Is there a gap in a qubit chain with the moves 010 ↔ 100 and 101 ↔ 110?

Each site of an infinite chain has the states |0⟩, |1⟩, and H = Σhᵢ, where hᵢ acts on 3 consecutive sites as P₁ + P₂ + (1/2)P₃, with orthogonal projectors on
P₁: 3|010⟩ − 2|100⟩
P₂: |101⟩ − |110⟩
P₃: |011⟩
Bound Δ, the infimum of the positive spectrum over all finite defects and domain walls between zero-energy states.

All bounds are rounded outwards (lower ones down, upper ones up). The percentage width comes from the printed bounds, as does the percentage after “at least”, which is rounded down.

The moves conserve the count N(1). Up to period 3, the repeating patterns on which no term acts are 0 and 1.

Upper bounds. H maps a finite defect in such patterns only to other shapes and positions of it, and any positive level among these is at least Δ (z is the Bloch phase per step, tried at ±1). A search of hundreds of defects for low levels gave these examples:
- …000 111… cannot move. On it H = 1/2.
- …000 1 000… only hops, in steps of 1. On it 13H = 13 − 6z − 6z⁻¹. At z = 1 this is 1/13.

On 4 sites, h₁+h₂ splits the strings on which it acts into connected classes:
0010 0100 1000: [[9,−6,0], [−6,13,−6], [0,−6,4]]/13, eigenvalues 0, 7/13, 19/13
0011 (and 1 more with this spectrum): 1/2
0101 0110 1001: [[31,−13,−12], [−13,26,0], [−12,0,8]]/26, characteristic polynomial 52x³ − 130x² + 73x − 4, eigenvalues 0.0613, 0.737, 1.70
1010 1100: [[31,−25], [−25,21]]/26, characteristic polynomial 26x² − 52x + 1, eigenvalues (26 − 5√26)/26, (26 + 5√26)/26
1011 1101 1110: [[2,−1,0], [−1,2,−1], [0,−1,1]]/2, characteristic polynomial 8x³ − 20x² + 12x − 1, eigenvalues 0.0990, 0.777, 1.62

On 5 sites, h₁+h₂+h₃ has these lowest classes:
00010 00100 01000 10000: [[9,−6,0,0], [−6,13,−6,0], [0,−6,13,−6], [0,0,−6,4]]/13, characteristic polynomial x(x − 1)(169x² − 338x + 97), eigenvalues 0, (13 − 6√2)/13, 1, (13 + 6√2)/13
00011 (and 2 more with this spectrum): 1/2
00101 00110 01001 10001: [[31,−13,−12,0], [−13,26,0,0], [−12,0,26,−12], [0,0,−12,8]]/26, characteristic polynomial 676x⁴ − 2366x³ + 2495x² − 785x + 16, eigenvalues 0.0219, 0.523, 1.14, 1.82
01010 01100 10010 10100 11000: [[49,−25,−12,0,0], [−25,34,0,0,0], [−12,0,26,−12,0], [0,0,−12,39,−25], [0,0,0,−25,21]]/26, eigenvalues 0.0329, 0.465, 1.04, 2.27, …
10101 10110 11001 11010 11100: [[44,−13,−25,0,0], [−13,39,0,−13,0], [−25,0,21,0,0], [0,−13,0,44,−25], [0,0,0,−25,21]]/26, characteristic polynomial (52x² − 130x + 23)(104x³ − 416x² + 384x − 27), eigenvalues 0.0765, (65 − √3029)/52, 1.29, (65 + √3029)/52, …
10111 11011 11101 11110: [[2,−1,0,0], [−1,3,−1,0], [0,−1,2,−1], [0,0,−1,1]]/2, characteristic polynomial 16x⁴ − 64x³ + 80x² − 34x + 3, eigenvalues 0.118, 0.653, 1.20, 2.03

Lower bounds. Let εₘ be the least nonzero level of m consecutive terms with open ends. Terms more than 2 apart commute, so their products are ≥ 0, and ‖h‖ ≤ 1. Squaring the block and adding its translates, as Knabe did, then gives Δ ≥ (mεₘ − 2²)/(m − 2), which no length below makes positive. More flexibly, a semidefinite program makes Σᵢⱼhᵢhⱼ/(m − |i − j|) − γΣhᵢ/m + Y⊗1 − 1⊗Y ≥ 0 on the block, where Y acts on the excited states of m − 1 terms, within each class of strings that they connect. Over all translates Y cancels and only distant products are missing, so H² ≥ γH and Δ ≥ γ.
m | largest matrix | εₘ ≥ | in the class of | unknowns in Y | γ | seconds
3 | 5 | 0.0218 | 00101 | 20 | fails (≈ −0.12) | 0.03
4 | 9 | 0.00857 | 000101 | 69 | 0.0769230 | 0.09
5 | 14 | 0.00355 | 0000101 | – | not run | 0.02
6 | 28 | 0.00152 | 00000101 | – | not run | 0.03
7 | 48 | 0.000662 | 000000101 | – | not run | 0.05
8 | 90 | 0.000291 | 0000000101 | – | not run | 0.09
9 | 165 | 0.000128 | 00000000101 | – | not run | 0.2

What mattered at m = 4. Each version of that inequality is limited by a worst block state (uncertified), whose products at distance 0, 1, … add up to about the best γ, in units of its energy. With Y = 0 it has 59, 20, 20, 1% of its energy on successive terms, whereas Y forces equal shares.
version | % of its energy in the leading parts of h | products by distance | γ
Y = 0 | P₁: 58, P₂: 34, P₃: 8 | 0.958, −0.526, −1.019, 0.026 | none
no products beyond distance 2 | P₂: 69, P₃: 19, P₁: 12 | 0.9040, −0.8418, −0.0121 | 0.0500
full | P₁: 100 | 1.0000, −0.9231, ≈0, ≈0 | 0.0769230

So 0.0769230 ≤ Δ ≤ 1/13, a width of under 0.001% of the upper bound. The level ε₉ ≤ 0.000129, with ≈0, <1, <1, 1, 2, 4, 10, 53, 30% of its energy on successive terms, lies at least 99% below Δ: the ends put it inside the bulk gap.